Cutting a C₁₄H₁₄ hydrocarbon with one hexagon into fragments: lower bounds in the Hubbard model

The molecule is C₁₄H₁₄, with the SMILES C=CC=CC(=C)c1ccccc1C=C. Its 14 carbons, numbered in that order, have one π orbital each, and the 14 bonds are 1–2–3–4–5–6, 7–8–…–14, 5–7 and 7–12. The Hamiltonian is H = −t Σ hᵢⱼ + U Σ nᵢ↑nᵢ↓, where hᵢⱼ = Σσ (c†ᵢσ cⱼσ + h.c.) hops along a bond. Here t = 1 and U = 12, so energies are in units of t.

We bound E₀, the lowest energy of this finite lattice model with 14 π electrons, using interacting pieces of at most six atoms.

Bounds are rounded outwards (lower ones down, upper ones up). Gaps and percentages come from the printed numbers.

From above, the best determinant found, which breaks spin symmetry with |n↑ − n↓| up to 0.99, gives −2.313 and a matrix-product state of bond dimension 200 gives E₀ ≤ −3.172, with a hopping energy of −6.19. For a lower bound, put xᵢ = nᵢ − 1 and qᵢ = xᵢ²/2. Since Σxᵢ = 0, the on-site terms equal 12Σqᵢ. If H is cut into pieces, E₀ is at least the sum of their lowest eigenvalues, each taken over all electron numbers N and spins S (Anderson's bound).

Start with the bonds. Each term is shared equally among those of the 14 pieces that contain it. Like pieces share a row.

piece | how many | N, S | energy ≥
−h₁₂ + 12q₁ + 6q₂ | 2 | 2, 0 | −0.42443
−h₂₃ + 6(q₂ + q₃) | 5 | 2, 0 | −0.60556
−h₄₅ + 6q₄ + 4q₅ | 4 | 2, 0 | −0.70157
−h₅₆ + 4q₅ + 12q₆ | 1 | 2, 0 | −0.47214
−h₅₇ + 4(q₅ + q₇) | 2 | 2, 0 | −0.82843

So E₀ ≥ −2×0.42443 − 5×0.60556 − 4×0.70157 − 0.47214 − 2×0.82843 = −8.81194. The pieces' ground states disagree: ⟨q₅⟩ is 0.026 in {5, 6} but 0.073 in {5, 7} (the trial state has 0.023). Moving a little of a term to the piece where it contributes the higher energy raises the sum.

The next table tunes the shares, then adds a free-electron piece that spans the whole graph (its minimum is −Σ|one-electron levels|), and then lets overlapping pieces trade terms Sᵢ·Sⱼ, xᵢxⱼ and longer hops that cancel in the sum. A piece that lies inside a larger one is dropped. A linking piece is a bond that those rings miss, with its neighbours if that makes at most six.

pieces | how many | atoms in each | equal | tuned | free piece | trades | gap/hopping energy | seconds
bonds | 14 | 2 | −8.812 | −8.478 | −8.478 | −8.478 | 86% | 1.7
stars (an atom and its neighbours) | 11 | 3–4 | −4.865 | −3.677 | −3.677 | −3.646 | 7.7% | 4.1
connected triples | 17 | 3 | −5.320 | −4.211 | −4.211 | −4.153 | 16% | 8.3
hexagons with linking pieces | 6 | 4–6 | −4.123 | −3.352 | −3.352 | −3.295 | 2.0% | 24
connected sets of four | 24 | 4 | −5.167 | −3.535 | −3.535 | −3.448 | 4.5% | 43
bonds with all their neighbours | 11 | 4–6 | −4.668 | −3.411 | −3.411 | −3.363 | 3.1% | 32

For the hexagons with linking pieces, the three steps remove 81%, 0% and 6% of the equal shares' gap.

Here is a whole certificate on the hexagons with linking pieces, with the shares from the column “tuned” rounded. A piece's slack is its mean in the trial state less its bound.

piece | copies | N, S | energy ≥ | slack
−h₁₂ − 0.82h₂₃ − 0.28h₃₄ + 12q₁ + 11.79q₂ + 6.88q₃ − 0.11q₄ | 1 | 3, 1/2 or 5, 1/2 | −0.535 | 0.010
−0.18h₂₃ − 0.44h₃₄ − 0.2h₄₅ + 0.21q₂ + 4.92q₃ + 5.39q₄ − 0.04q₅ | 1 | 3, 1/2 or 5, 1/2 | −0.199 | 0.020
−0.28h₃₄ − 0.53h₄₅ − 0.48h₅₆ − 0.25h₅₇ + 0.2q₃ + 6.77q₄ + 5.53q₅ + 5.96q₆ − 0.02q₇ | 1 | 5, 1/2 | −0.359 | 0.017
−0.27h₄₅ − 0.52h₅₆ − 0.75h₅₇ − 0.53h₇₈ − 0.5h₇,₁₂ − 0.05q₄ + 6.51q₅ + 6.04q₆ + 12.18q₇ + 1.06q₈ + 0.27q₁₂ | 1 | 5, 1/2 or 7, 1/2 | −0.578 | 0.070
−0.47h₇₈ − (h₈₉ + h₉,₁₀ + h₁₀,₁₁) − 0.46h₁₁,₁₂ − 0.08q₇ + 10.94q₈ + 12(q₉ + q₁₀) + 10.63q₁₁ − 0.07q₁₂ | 1 | 6, 0 | −0.962 | 0.024
−0.5h₇,₁₂ − 0.54h₁₁,₁₂ − (h₁₂,₁₃ + h₁₃,₁₄) − 0.08q₇ + 1.37q₁₁ + 11.8q₁₂ + 12(q₁₃ + q₁₄) | 1 | 4, 0 or 6, 0 | −0.731 | 0.050

So E₀ ≥ −0.535 − 0.199 − 0.359 − 0.578 − 0.962 − 0.731 = −3.364. The slacks add up to 0.191, which is this certificate's gap up to rounding, and 37% of that lies in the piece on {4, 5, 6, 7, 8, 12}. The best entry in the table of all the cuts gives −3.295 ≤ E₀ ≤ −3.172.